Testing second-order perturbation theory for a Coulomb-plus-cubic potential in four dimensions

(a) A particle in four dimensions has H = −∇² + V with V = r³/10 − 10/r (ħ²/2m = 1). E₀ is its lowest energy with angular momentum ℓ = 1. Let C be the energy through second order in P = r³/10. First order is too high and the second-order term is negative, which suggests E₀ ≥ C. Prove or refute this.
(b) As in (a), with V = r³/10 − 14/r and ℓ = 2.

Bounds are rounded outwards (lower ones down, upper ones up), and in the proof C is rounded towards E₀. Gaps and percentages come from the rounded numbers as printed.

(a) Writing ψ = rYf(r), with Y a spherical harmonic, makes f a radial function in 6 dimensions, with ∇²f = f″ + 5f′/r and weight r⁵.

Without P the state is φ = e^(−2r), at energy −4. Averaging over the normalized φ², ⟨rⁿ⁺¹⟩/⟨rⁿ⟩ = (n + 6)/4, so ⟨r²⟩ = 21/8, ⟨r³⟩ = 21/4, ⟨r⁴⟩ = 189/16, ⟨r⁵⟩ = 945/32, ⟨r⁶⟩ = 10395/128 and ⟨r⁷⟩ = 31185/128. Then the first order is ⟨r³/10⟩ = 21/40. The correction gφ solves −∇²g + 4g′ = 21/40 − r³/10, and matching powers gives g = −r⁴/160 − r³/60 − 7r²/160. The second order is
  ⟨g(P − 21/40)⟩ = ⟨−r⁷/1600 − r⁶/600 − 7r⁵/1600 + 21r⁴/6400 + 7r³/800 + 147r²/6400⟩ = −6237/40960 − 693/5120 − 1323/10240 + 3969/102400 + 147/3200 + 3087/51200 = −55671/204800
so C = −4 + 21/40 − 55671/204800 < −3.746.

For real W(r), integrating ‖f′ + Wf‖² by parts gives H = A†A + U, with A = d/dr + W and U = V + div W − W², where div W = W′ + 5W/r (it is enough to treat f that vanish near r = 0). As A†A ≥ 0, E₀ ≥ inf U, and a number lies under U if the difference can be written with no negative term. With W = br + a, U = r³/10 − b²r² − 2abr + 6b − a² + (5a − 10)/r, and inf U is largest near a = 2.00 and b = 0.130. For W = r/8 + 2,
  div W = 3/4 + 10/r and W² = r²/64 + r/2 + 4
  U = r³/10 − r²/64 − r/2 − 13/4
  U + 1483/400 = r³/10 − r²/64 − r/2 + 183/400 = (r − 4/3)²(r/10 + 61/960) + (3/16)(r − 61/45)² ≥ 0
so E₀ ≥ −1483/400 > −3.708. That exceeds C, so the claim is true here.

Upper bound. The mean energy of any trial state is at least E₀. The state f = e^(−ar) has ⟨rⁿ⁺¹⟩/⟨rⁿ⟩ = (n + 6)/(2a), and kinetic energy a². So ⟨H⟩ = a² + 21/(5a³) − 4a, which has a minimum near a = 2.25, and a = 7/3 gives E₀ ≤ 49/9 + 81/245 − 28/3 = −7846/2205 < −3.558.

A more flexible state does better. Take f = (1 − r/4)φ with φ = e^(−15r/8), so that f′/φ = 15r/32 − 17/8. Averaging over the normalized φ², ⟨rⁿ⁺¹⟩/⟨rⁿ⟩ = 4(n + 6)/15, so ⟨1/r⟩ = 3/4, ⟨r⟩ = 8/5, ⟨r²⟩ = 224/75, ⟨r³⟩ = 7168/1125, ⟨r⁴⟩ = 28672/1875 and ⟨r⁵⟩ = 229376/5625. Then
  norm = ⟨r²/16 − r/2 + 1⟩ = 14/75 − 4/5 + 1 = 29/75
  kinetic = ⟨225r²/1024 − 255r/128 + 289/64⟩ = 21/32 − 51/16 + 289/64 = 127/64
  potential = ⟨r⁵/160 − r⁴/20 + r³/10 − 5r/8 + 5 − 10/r⟩ = 7168/28125 − 7168/9375 + 3584/5625 − 1 + 5 − 15/2 = −189707/56250
and E₀ ≤ (127/64 − 189707/56250)/(29/75) < −3.590.

So −3.708 ≤ E₀ ≤ −3.590, a gap of 2.4% of the kinetic energy (4.94). Numerically (uncertified) E₀ ≈ −3.5978. On the same scale the lower bound misses it by 2.2%, and the upper bounds −3.558 and −3.590 by 0.81% and 0.16%. C ≈ −3.7468 lies below the numerical E₀ by 3.0% of that scale.

(b) Writing ψ = r²Yf(r), with Y a spherical harmonic, makes f a radial function in 8 dimensions, with ∇²f = f″ + 7f′/r and weight r⁷.

Without P the state is φ = e^(−2r), at energy −4. Averaging over the normalized φ², ⟨rⁿ⁺¹⟩/⟨rⁿ⟩ = (n + 8)/4, so ⟨r²⟩ = 9/2, ⟨r³⟩ = 45/4, ⟨r⁴⟩ = 495/16, ⟨r⁵⟩ = 1485/16, ⟨r⁶⟩ = 19305/64 and ⟨r⁷⟩ = 135135/128. Then the first order is ⟨r³/10⟩ = 9/8. The correction gφ solves −∇²g + 4g′ = 9/8 − r³/10, and matching powers gives g = −r⁴/160 − r³/48 − 9r²/128. The second order is
  ⟨g(P − 9/8)⟩ = ⟨−r⁷/1600 − r⁶/480 − 9r⁵/1280 + 9r⁴/1280 + 3r³/128 + 81r²/1024⟩ = −27027/40960 − 1287/2048 − 2673/4096 + 891/4096 + 135/512 + 729/2048 = −45207/40960
so C = −4 + 9/8 − 45207/40960 < −3.978.

For real W(r), integrating ‖f′ + Wf‖² by parts gives H = A†A + U, with A = d/dr + W and U = V + div W − W², where div W = W′ + 7W/r (it is enough to treat f that vanish near r = 0). With W = a, U = r³/10 − a² + (7a − 14)/r, and inf U is largest near a = 2.25. For W = 7/3,
  div W = 49/(3r) and W² = 49/9
  U = r³/10 − 49/9 + 7/(3r)
  r(U + 18/5) = r⁴/10 − 83r/45 + 7/3 = (r − 5/3)²(r²/10 + r/3 + 5/6) + r/135 + 1/54 ≥ 0
so E₀ ≥ −18/5 = −3.6. That exceeds C, so the claim is true here.

Upper bound. The state f = e^(−ar) has ⟨rⁿ⁺¹⟩/⟨rⁿ⟩ = (n + 8)/(2a), and kinetic energy a². So ⟨H⟩ = a² + 9/a³ − 4a, which has a minimum near a = 2.40, and a = 5/2 gives E₀ ≤ 25/4 + 72/125 − 10 = −1587/500 = −3.174.

A more flexible state does better. Take f = (1 + 5r)φ with φ = e^(−3r), so that f′/φ = 2 − 15r. Averaging over the normalized φ², ⟨rⁿ⁺¹⟩/⟨rⁿ⟩ = (n + 8)/6, so ⟨1/r⟩ = 6/7, ⟨r⟩ = 4/3, ⟨r²⟩ = 2, ⟨r³⟩ = 10/3, ⟨r⁴⟩ = 55/9 and ⟨r⁵⟩ = 110/9. Then
  norm = ⟨25r² + 10r + 1⟩ = 50 + 40/3 + 1 = 193/3
  kinetic = ⟨225r² − 60r + 4⟩ = 450 − 80 + 4 = 374
  potential = ⟨5r⁵/2 + r⁴ + r³/10 − 350r − 140 − 14/r⟩ = 275/9 + 55/9 + 1/3 − 1400/3 − 140 − 12 = −1745/3
and E₀ ≤ (374 − 1745/3)/(193/3) = −623/193 < −3.227.

So −3.600 ≤ E₀ ≤ −3.227, a gap of 6.6% of the kinetic energy (5.61). Numerically (uncertified) E₀ ≈ −3.2428. On the same scale the lower bound misses it by 6.4%, and the upper bounds −3.174 and −3.227 by 1.2% and 0.28%. C ≈ −3.9787 lies below the numerical E₀ by 13% of that scale.